A few dressed operators in place of all of T1 and T2: 6 electrons in 6 orbitals of the triplet [CH]N with its N–C–H3 angle at 125°

The triplet CH₃N (SMILES [CH]N), with its N–C–H3 angle set to 125°. Bond lengths in Å: C–H3 1.08; N–H5 1.02. We keep 6 electrons in 6 atom-centred combinations of ROHF/6-31G orbitals of the triplet, and freeze the other 10. They are 1 = sp(N→H5), 2 = s(H5), 3 = sp(C→H3), 4 = s(H3), 5 = sp(C), 6 = p(C).

H = Σ h_pq E_pq + ½ Σ (pq|rs)(E_pq E_rs − δ_qr E_ps), where E_pq = a_p†a_q + b_p†b_q, and a and b annihilate up and down electrons. Our bounds are for this finite model, defined by these rounded integrals, with h_pq = h_qp, (pq|rs) = (qp|rs) = (rs|pq) and all others zero. Repulsion integrals under 3 were replaced by their mean field. All energies are in millihartree.
h11 = −2407, h22 = −1789, h33 = −2635, h44 = −1969, h55 = −2317, h66 = −2346, h12 = −451, h13 = 48, h14 = −11, h15 = −6, h16 = 98, h23 = −14, h24 = −20, h25 = −3, h26 = 3, h34 = −433, h35 = −55, h36 = 12, h45 = 18, h46 = 5, h56 = 9
(11|11) = 939, (11|22) = 523, (11|33) = 301, (11|44) = 220, (11|55) = 353, (11|66) = 318, (22|22) = 803, (22|33) = 221, (22|44) = 173, (22|55) = 253, (22|66) = 238, (33|33) = 824, (33|44) = 503, (33|55) = 535, (33|66) = 596, (44|44) = 815, (44|55) = 328, (44|66) = 371, (55|55) = 583, (55|66) = 500, (66|66) = 572
(12|12) = 16, (15|15) = 11, (34|34) = 12, (35|35) = 47, (36|36) = 81, (45|45) = 9, (46|46) = 5, (56|56) = 42
(11|16) = 12, (11|23) = −5, (11|25) = −9, (11|34) = −6, (11|35) = −29, (11|36) = −4, (11|45) = 17, (22|12) = 33, (22|16) = 4, (22|23) = −7, (22|24) = −4, (22|25) = −17, (22|34) = −3, (22|35) = −14, (22|36) = −10, (22|45) = 10, (22|46) = −3, (22|56) = −7, (33|12) = −3, (33|13) = 4, (33|23) = 8, (33|25) = 4, (33|34) = 7, (33|35) = −13, (33|45) = −5, (44|23) = 5, (44|24) = −4, (44|34) = 14, (44|35) = −11, (44|45) = −44, (55|12) = −3, (55|15) = −6, (55|23) = 4, (55|34) = −11, (55|35) = 17, (55|45) = 23, (66|12) = −3, (66|15) = −4, (66|23) = 5, (66|34) = −5, (66|45) = 10
(13|36) = 3, (34|45) = −4, (36|46) = 6, (36|56) = 26, (46|56) = 4

Can we bound the energy E of the lowest triplet to within 0.2 with a few well-chosen sums of cubic operators? The variational 2-RDM (two-electron reduced density matrix) lower bound, or bootstrap, is a semidefinite program. Its unknowns are the one- and two-body moments (expectation values), and it minimizes ⟨H⟩ under conditions that the true state meets. The moments that it finds, the minimizer, need not be those of any state. They can be taken real, and averaged over spin rotations. For an open shell, averaging over rotations makes the program smaller but the bound weaker. We start with the sum rules ⟨N⟩ = 6, ⟨E_pq N⟩ = 6⟨E_pq⟩ and ⟨S²⟩ = 2, and with ⟨O†O⟩ ≥ 0 for every O that removes two electrons (the P condition), adds two (Q) or moves one (G). The three-index conditions T1 and T2 are large, so we impose them only on a few chosen operators, such as eigenvectors of their matrices at the current minimizer. Each can give a separate inequality, or a row of a small matrix, which covers their combinations too. At each step we try further conditions, shortlist them by their results, and from that list keep the cheapest that meets the target, or else the cheapest that gains at least half as much as the best.

For orbital 1, say, α1 = a1†a1, β1 = b1†b1, α1′ = 1 − α1, n1 = E11, m1 = 2 − n1, q1 = n1 − 1, S1 is its spin, and s1 projects on single occupation. A configuration lists the number of electrons in each orbital. The upper bound comes from a trial state, here the lowest triplet eigenvector, at −9696.235. Its main configurations, with their weights rounded down, are 111111 30.5%, 201111 18.0%, 112011 14.5%, 202011 8.2%, 110211 7.9%, 021111 5.8%. Numbers are computed in floating point unless they are called proved. Proved bounds are rounded outwards. Unproved energies and gains can be off by 1 in their last digit, as we round them so that they add up. Working uses the printed numbers, an expectation value given without working uses the unrounded moments, and a 0 may be a small number rounded.

Step 1. P, Q and G give −9700.159, which leaves a gap of 3.924. We show a few of the moments, rounded, in units of 10⁻⁴. We mostly pick ones that differ a lot from the trial state's, or that a test below depends on.
moment | meaning | trial state | minimizer
S1·S5 | spin correlation of sp(N→H5) and sp(C) | 22 | 89
S1·S6 | spin correlation of sp(N→H5) and p(C) | −138 | −253
S3·S4 | spin correlation of sp(C→H3) and s(H3) | −4150 | −4201
S3·S6 | spin correlation of sp(C→H3) and p(C) | 320 | 473
S4·S6 | spin correlation of s(H3) and p(C) | −266 | −392
E61 | an electron from sp(N→H5) to p(C) | −1451 | −1555
E63² | a pair from sp(C→H3) to p(C) | −5 | −72
Against the trial state, the minimizer changes the terms of H that move no electrons by −4.97. Among the others, it saves most on moving an electron from sp(N→H5) to p(C) (−2.27).

Erdahl's T1 condition is ⟨O†O + OO†⟩ ≥ 0 for any sum O of products of three annihilators. The three-body terms cancel. T2 is like T1, but for products of a creator followed by two annihilators.
We count one eigenvector for each spin multiplet, and mark the quartets with a star. T1's lowest eigenvalues are −69, −54, −46, −44, −42, −35, −33, −31, −29, −24. T2's lowest eigenvalues are −97, −85, −77, −76, −73, −71, −67, −67, −63, −61. The lowest eigenvector of T2 begins 0.51 a3†a6b3 + 0.44 a4†a6b4 − 0.29 a3†b6a3 − 0.25 a4†b6a4 + 0.22 b3†b6b3. These terms carry 65% of its weight, and on their own give ⟨O†O + OO†⟩ = 279, so the small terms are what makes it negative.

To find the numbered tests, we scan thousands of simple three-index inequalities at the minimizer, and pick a few that it breaks, favouring short ones with a large estimated gain.

(1) This tests the amplitude for moving an electron from s(H3) to sp(C) with the T2 operators u = E63a4, v = E64a3 and w = E63a5, writing (u,v) for ⟨u†v + vu†⟩.
(u,u) = ⟨½ + ½ q3q4 − ½ q3q6 − ½ q4q6 − 2 S3·S6⟩ = 5000 + ½(−4050) − ½(−83) − ½(59) − 2(473) = 2041
(v,v) = ⟨½ + ½ q3q4 − ½ q3q6 − ½ q4q6 − 2 S4·S6⟩ = 5000 + ½(−4050) − ½(−83) − ½(59) − 2(−392) = 3771
(w,w) = ⟨½ + ½ q3q5 − ½ q3q6 − ½ q5q6 − 2 S3·S6⟩ = 5000 + ½(−224) − ½(−83) − ½(12) − 2(473) = 3977.5
(u,v) = ⟨−¼ − ¼ q3q4 + ¼ q3q6 + ¼ q4q6 − S3·S4 + S3·S6 + S4·S6⟩ = −2500 − ¼(−4050) + ¼(−83) + ¼(59) − (−4201) + 473 + (−392) = 2788.5
(u,w) = ⟨½ E54q3 − ½ E54q6⟩ = ½(−921) − ½(40) = −480.5
(v,w) = ⟨½ E34E53 − ½ E64E56⟩ = ½(1831) − ½(1303) = 264
For O = 7u − 5v + w, (O,O) = 49(2041) + 25(3771) + 3977.5 − 70(2788.5) + 14(−480.5) − 10(264) = −6300.5, which is impossible. The trial state gives 5298. Mixing in 6300.5/11598.5 ≈ 54% of the trial state would repair it, so alone it can close at most that much of the gap.

T2′ extends T2 by letting each of its two squares add its own single annihilators, on any of the same orbitals, to O. Three sets in braces give the orbitals for each of O's three factors. Eigenvectors halfway to the trial state are taken at the mean of its moments and the minimizer's.
A condition's cost is its number of Lagrange multipliers: one for an equation or inequality, and r(r + 1)/2 for each spin block with r rows, which makes 2034 for P, Q and G. Its gain is the rise in the bound when we add it and solve again.
To search for good orbitals for a type of condition, we estimate the gains of many choices, solve with up to three of the most promising, and list the best. Other candidates may just take the orbitals of a numbered test. In all we solve with 13 conditions, and list 11.
condition | cost | gain
lowest T1 eigenvector | 1 | 0.526
lowest T2 eigenvector | 1 | 0.737
(1) alone | 1 | 0.223
8 lowest T1 eigenvectors as separate inequalities | 8 | 0.697
8 lowest T2 eigenvectors as separate inequalities | 8 | 0.859
16 lowest T1 eigenvectors as separate inequalities | 16 | 0.775
8 lowest T1 eigenvectors as one matrix | 36 | 1.037
8 lowest T2 eigenvectors as one matrix | 36 | 1.089
8 lowest T2 eigenvectors halfway to the trial state as one matrix | 36 | 1.456
T2′ on the commutators [H, a_p] | 171 | 0.000
T1 on {3,4}{3,6}{1,4,5} | 218 | 1.545
We keep the 8 lowest T2 eigenvectors as separate inequalities, and the gap falls to 3.065.

Step 2.
moment | meaning | trial state | minimizer
S1·S5 | spin correlation of sp(N→H5) and sp(C) | 22 | 98
S1·S6 | spin correlation of sp(N→H5) and p(C) | −138 | −238
S3·S5 | spin correlation of sp(C→H3) and sp(C) | 72 | 125
E61 | an electron from sp(N→H5) to p(C) | −1451 | −1532
E63² | a pair from sp(C→H3) to p(C) | −5 | −68

T1's lowest eigenvalues are −52, −44, −37, −29, −24, −22, −19, −17, −14, −11. T2's lowest eigenvalues are −62, −60, −54, −52, −51, −46, −43, −43, −41, −39. The lowest eigenvector of T2 begins 0.45 a3†a6b3 + 0.42 a4†a6b4 − 0.32 a3†a6b4 − 0.30 a4†a6b3 − 0.24 a3†b6a3. These terms carry 63% of its weight, and on their own give ⟨O†O + OO†⟩ = 318.

(2) This tests the amplitude for moving an electron from s(H5) to p(C) with the T1 operators u = a1a2b5, v = a3a4b5 and w = a1b5a6.
(u,u) = ⟨α1α2β5 + α1′α2′β5′⟩ = ⟨¼ + ¼ q1q2 + ¼ q1q5 + ¼ q2q5 + ⅓ S1·S2 − ⅓ S1·S5 − ⅓ S2·S5⟩ = 32
(v,v) = ⟨α3α4β5 + α3′α4′β5′⟩ = ⟨¼ + ¼ q3q4 + ¼ q3q5 + ¼ q4q5 + ⅓ S3·S4 − ⅓ S3·S5 − ⅓ S4·S5⟩ = −2, which is already impossible
(w,w) = ⟨α1β5α6 + α1′β5′α6′⟩ = ⟨¼ + ¼ q1q5 + ¼ q1q6 + ¼ q5q6 − ⅓ S1·S5 + ⅓ S1·S6 − ⅓ S5·S6⟩ = 1567
(u,v) = ⟨a3†a4†a2a1⟩ = ⟨⅙ E31E42 − ⅙ E41E32⟩ = −12
(u,w) = ⟨a6†a2 − a6†a2α1 − a6†a2β5⟩ = ⟨−⅙ E62q1 − ⅓ E62q5 + ⅙ E12E61 − ⅙ E52E65⟩ = −239
(v,w) = ⟨−a1†a6†a4a3⟩ = ⟨−⅙ E13E64 + ⅙ E63E14⟩ = 6
For O = 7u + 6v + w, (O,O) = 49(32) + 36(−2) + 1567 + 84(−12) + 14(−239) + 12(6) = −1219, which is impossible. The trial state gives 354.

condition | cost | gain
lowest T2 eigenvector | 1 | 0.195
(2) with any coefficients | 6 | 0.198
8 lowest T1 eigenvectors as separate inequalities | 8 | 0.530
8 lowest T2 eigenvectors as separate inequalities | 8 | 0.648
16 lowest T1 eigenvectors as separate inequalities | 16 | 0.570
8 lowest T1 eigenvectors as one matrix | 36 | 0.605
8 lowest T1 eigenvectors halfway to the trial state as one matrix | 36 | 0.788
8 lowest T2 eigenvectors as one matrix | 36 | 0.734
T2 on {3,4}†{3,6}{4,6} | 126 | 0.026
8 lowest T2 eigenvectors in one matrix with those kept | 136 | 0.894
We keep the 8 lowest T2 eigenvectors as separate inequalities, and the gap falls to 2.417.

Step 3.
moment | meaning | trial state | minimizer
S1·S5 | spin correlation of sp(N→H5) and sp(C) | 22 | 83
S2·S6 | spin correlation of s(H5) and p(C) | 134 | 225
E61 | an electron from sp(N→H5) to p(C) | −1451 | −1509
E63² | a pair from sp(C→H3) to p(C) | −5 | −55
E12E61 | electrons from s(H5) to sp(N→H5) and from sp(N→H5) to p(C) | −1411 | −1484

T1's lowest eigenvalues are −42, −37, −28, −23, −21, −19, −17, −16, −14, −13. T2's lowest eigenvalues are −54, −49, −46, −45, −44, −41, −39, −37, −36, −32. The lowest eigenvector of T2 begins 0.34 a2†a6b2 + 0.30 a2†a5b2 − 0.24 a2†a5b1 − 0.23 a1†a5b2 − 0.23 a1†a6b2. These terms carry 37% of its weight, and on their own give ⟨O†O + OO†⟩ = 436.

(3) This tests the amplitude for moving an electron from s(H5) to sp(C→H3) with the T1 operators u = a1a2b6, v = a1a2b2 and w = a1a3b6.
(u,u) = ⟨α1α2β6 + α1′α2′β6′⟩ = ⟨¼ + ¼ q1q2 + ¼ q1q6 + ¼ q2q6 + ⅓ S1·S2 − ⅓ S1·S6 − ⅓ S2·S6⟩ = 8
(v,v) = ⟨α1α2β2 + α1′α2′β2′⟩ = ⟨½ − ½ s2 + ½ q1q2⟩ = 66
(w,w) = ⟨α1α3β6 + α1′α3′β6′⟩ = ⟨¼ + ¼ q1q3 + ¼ q1q6 + ¼ q3q6 + ⅓ S1·S3 − ⅓ S1·S6 − ⅓ S3·S6⟩ = 2449
(u,v) = ⟨−b6†b2 + b6†b2α1 + b6†b2α2⟩ = ⟨⅓ E62 − ½ E62m2 + ⅓ E62q1 + ⅙ E12E61⟩ = −25
(u,w) = ⟨−a3†a2 + a3†a2α1 + a3†a2β6⟩ = ⟨⅙ E32q1 + ⅓ E32q6 − ⅙ E12E31 + ⅙ E62E36⟩ = 182
(v,w) = ⟨a3†b6†b2a2⟩ = ⟨½ E32E62⟩ = −25
For O = 13u + 4v − w, (O,O) = 169(8) + 16(66) + 2449 + 104(−25) − 26(182) − 8(−25) = −2275, which is impossible. The trial state gives 602.

We solve with 12 conditions, and list 10.
condition | cost | gain
(3) with any coefficients | 6 | 0.064
8 lowest T1 eigenvectors as separate inequalities | 8 | 0.247
8 lowest T2 eigenvectors as separate inequalities | 8 | 0.288
8 lowest T1 eigenvectors as one matrix | 36 | 0.416
8 lowest T1 eigenvectors halfway to the trial state as one matrix | 36 | 0.502
8 lowest T2 eigenvectors as one matrix | 36 | 0.407
16 lowest T1 eigenvectors as one matrix | 108 | 0.565
16 lowest T2 eigenvectors as one matrix | 121 | 0.516
T1 on {1,2}{2,3}{1,3,6} | 130 | 0.148
8 lowest T2 eigenvectors in one matrix with those kept | 300 | 0.780
We keep the 8 lowest T1 eigenvectors halfway to the trial state as one matrix, and the gap falls to 1.915.

Step 4. The unit is now 10⁻⁵.
moment | meaning | trial state | minimizer
S1·S5 | spin correlation of sp(N→H5) and sp(C) | 225 | 585
S1·S6 | spin correlation of sp(N→H5) and p(C) | −1381 | −2102
S2·S6 | spin correlation of s(H5) and p(C) | 1339 | 2029
E61 | an electron from sp(N→H5) to p(C) | −14505 | −14951
E41E32 | electrons from sp(N→H5) to s(H3) and from s(H5) to sp(C→H3) | 223 | 755
Against the trial state, the minimizer changes the terms of H that move no electrons by −0.95. Among the others, it saves most on moving an electron from sp(N→H5) to p(C) (−0.98), then an electron from sp(C→H3) to sp(C) (−0.62).

T1's lowest eigenvalues are −334, −267, −252, −234, −192, −181, −171, −142, −137*, −130. T2's lowest eigenvalues are −477, −429, −421, −386, −374, −354, −347, −341, −319, −315. The lowest eigenvector of T2 begins 0.35 a1†a6b1 + 0.33 a2†a6b1 + 0.32 a1†a6b2 + 0.23 a2†a6b2 − 0.18 a1†b6a1. These terms carry 42% of its weight, and on their own give ⟨O†O + OO†⟩ = 2396.

(4) This tests the amplitude for moving an electron from s(H5) to p(C) with the T1 operators u = a3a4b5, v = a1a2b5 and w = a1a5b6.
(u,u) = ⟨α3α4β5 + α3′α4′β5′⟩ = ⟨¼ + ¼ q3q4 + ¼ q3q5 + ¼ q4q5 + ⅓ S3·S4 − ⅓ S3·S5 − ⅓ S4·S5⟩ = 64
(v,v) = ⟨α1α2β5 + α1′α2′β5′⟩ = ⟨¼ + ¼ q1q2 + ¼ q1q5 + ¼ q2q5 + ⅓ S1·S2 − ⅓ S1·S5 − ⅓ S2·S5⟩ = 459
(w,w) = ⟨α1α5β6 + α1′α5′β6′⟩ = ⟨¼ + ¼ q1q5 + ¼ q1q6 + ¼ q5q6 + ⅓ S1·S5 − ⅓ S1·S6 − ⅓ S5·S6⟩ = 17583
(u,v) = ⟨a3†a4†a2a1⟩ = ⟨⅙ E31E42 − ⅙ E41E32⟩ = −118
(u,w) = 0
(v,w) = ⟨a5†b6†b5a2⟩ = ⟨⅙ E62 + ⅙ E62q5 + ⅓ E52E65⟩ = −2476
For O = 8u + 7v + w, (O,O) = 64(64) + 49(459) + 17583 + 112(−118) + 16(0) + 14(−2476) = −3710, which is impossible. The trial state gives 6307.

condition | cost | gain
lowest T2 eigenvector | 1 | 0.056
(4) with any coefficients | 6 | 0.013
8 lowest T1 eigenvectors as separate inequalities | 8 | 0.180
8 lowest T2 eigenvectors as separate inequalities | 8 | 0.178
8 lowest T1 eigenvectors as one matrix | 36 | 0.254
8 lowest T1 eigenvectors halfway to the trial state as one matrix | 36 | 0.282
8 lowest T2 eigenvectors as one matrix | 36 | 0.217
T2 on {3,4,5}†{6}{1,6} | 51 | 0.003
8 lowest T1 eigenvectors in one matrix with those kept | 136 | 0.366
8 lowest T2 eigenvectors in one matrix with those kept | 300 | 0.513
We keep the 8 lowest T1 eigenvectors halfway to the trial state as one matrix, and the gap falls to 1.633.

Step 5. The unit is now 10⁻⁴.
moment | meaning | trial state | minimizer
S1·S5 | spin correlation of sp(N→H5) and sp(C) | 22 | 52
S1·S6 | spin correlation of sp(N→H5) and p(C) | −138 | −210
S2·S6 | spin correlation of s(H5) and p(C) | 134 | 193
E53 | an electron from sp(C→H3) to sp(C) | 1481 | 1513
E61 | an electron from sp(N→H5) to p(C) | −1451 | −1501

T1's lowest eigenvalues are −27, −22, −19, −17, −17, −14, −13, −12, −11, −8.5. T2's lowest eigenvalues are −37, −36, −35, −34, −32, −31, −29, −27, −26, −25. The lowest eigenvector of T2 begins 0.33 a1†b2a2 + 0.32 b2†b2b1 + 0.24 a2†b2a1 + 0.18 b6†b2b1 + 0.16 b3†b3b2. These terms carry 33% of its weight, and on their own give ⟨O†O + OO†⟩ = 1290.

We solve with 10 conditions, and list 9.
condition | cost | gain
lowest T1 eigenvector | 1 | 0.075
lowest T2 eigenvector | 1 | 0.040
8 lowest T1 eigenvectors as separate inequalities | 8 | 0.107
8 lowest T2 eigenvectors as separate inequalities | 8 | 0.109
8 lowest T1 eigenvectors as one matrix | 36 | 0.150
8 lowest T2 eigenvectors as one matrix | 36 | 0.147
T2 on {1,2,3,4,5}†{6}{2,6} | 135 | 0.002
8 lowest T1 eigenvectors in one matrix with those kept | 300 | 0.444
8 lowest T2 eigenvectors in one matrix with those kept | 300 | 0.350
We keep the 8 lowest T1 eigenvectors in one matrix with those kept, and the gap falls to 1.189.

Step 6.
moment | meaning | trial state | minimizer
S1·S5 | spin correlation of sp(N→H5) and sp(C) | 22 | 47
S1·S6 | spin correlation of sp(N→H5) and p(C) | −138 | −178
S2·S5 | spin correlation of s(H5) and sp(C) | 26 | 4
E53 | an electron from sp(C→H3) to sp(C) | 1481 | 1497
E61 | an electron from sp(N→H5) to p(C) | −1451 | −1483

T1's lowest eigenvalues are −10, −8.7, −8.1, −6.7, −6.4, −5.7, −4.5, −4.4, −3.8, −3.3. T2's lowest eigenvalues are −20, −18, −15, −15, −14, −13, −12, −11, −11, −10. The lowest eigenvector of T2 begins 0.38 a4†a6b4 + 0.37 a3†a6b3 − 0.24 b5†b4b3 + 0.19 b4†b6b4 − 0.19 a3†b6a3. These terms carry 41% of its weight, and on their own give ⟨O†O + OO†⟩ = 183.

We solve with 11 conditions, and list 9.
condition | cost | gain
8 lowest T1 eigenvectors as separate inequalities | 8 | 0.120
8 lowest T2 eigenvectors as separate inequalities | 8 | 0.127
16 lowest T2 eigenvectors as separate inequalities | 16 | 0.131
8 lowest T1 eigenvectors as one matrix | 36 | 0.153
8 lowest T1 eigenvectors halfway to the trial state as one matrix | 36 | 0.214
8 lowest T2 eigenvectors as one matrix | 36 | 0.140
T1 on {1,3}{3,4}{4,5} | 88 | 0.043
8 lowest T2 eigenvectors in one matrix with those kept | 300 | 0.243
8 lowest T1 eigenvectors in one matrix with those kept | 528 | 0.333
We keep the 8 lowest T1 eigenvectors halfway to the trial state as one matrix, and the gap falls to 0.975.

We stop here, at our limit of six steps.

These six additions cost 424, and fall short of the target. Leaving out each addition in turn would lose 0.000, 0.038, 0.000, 0.000, 0.580 and 0.214. For comparison, P, Q and G would leave 0.566 with all of T1 at a cost of 2695, or 0.043 with all of T2′ at a cost of 30201.

For the member of the multiplet with Sz = S, which S₊ annihilates, instead of the average over rotations, P, Q and G alone would cost 5772 and leave an energy gap of 0.287.

For the conditions that we kept, the Lagrange multipliers write H as a constant plus terms with nonnegative expectation values (a sum-of-squares certificate, too long to print). Rounding them and the trial state, checking in exact arithmetic and rounding the result outwards proves −9697.211 ≤ E ≤ −9696.234.
Evaluating the certificate in the trial state shows where the remaining gap is, rounded so as to add up: 0.037 in P, 0.061 in Q, 0.272 in G, 0.074 in step 2's addition, 0.456 in step 5's addition and 0.075 in step 6's addition. The other conditions have under 0.001 each.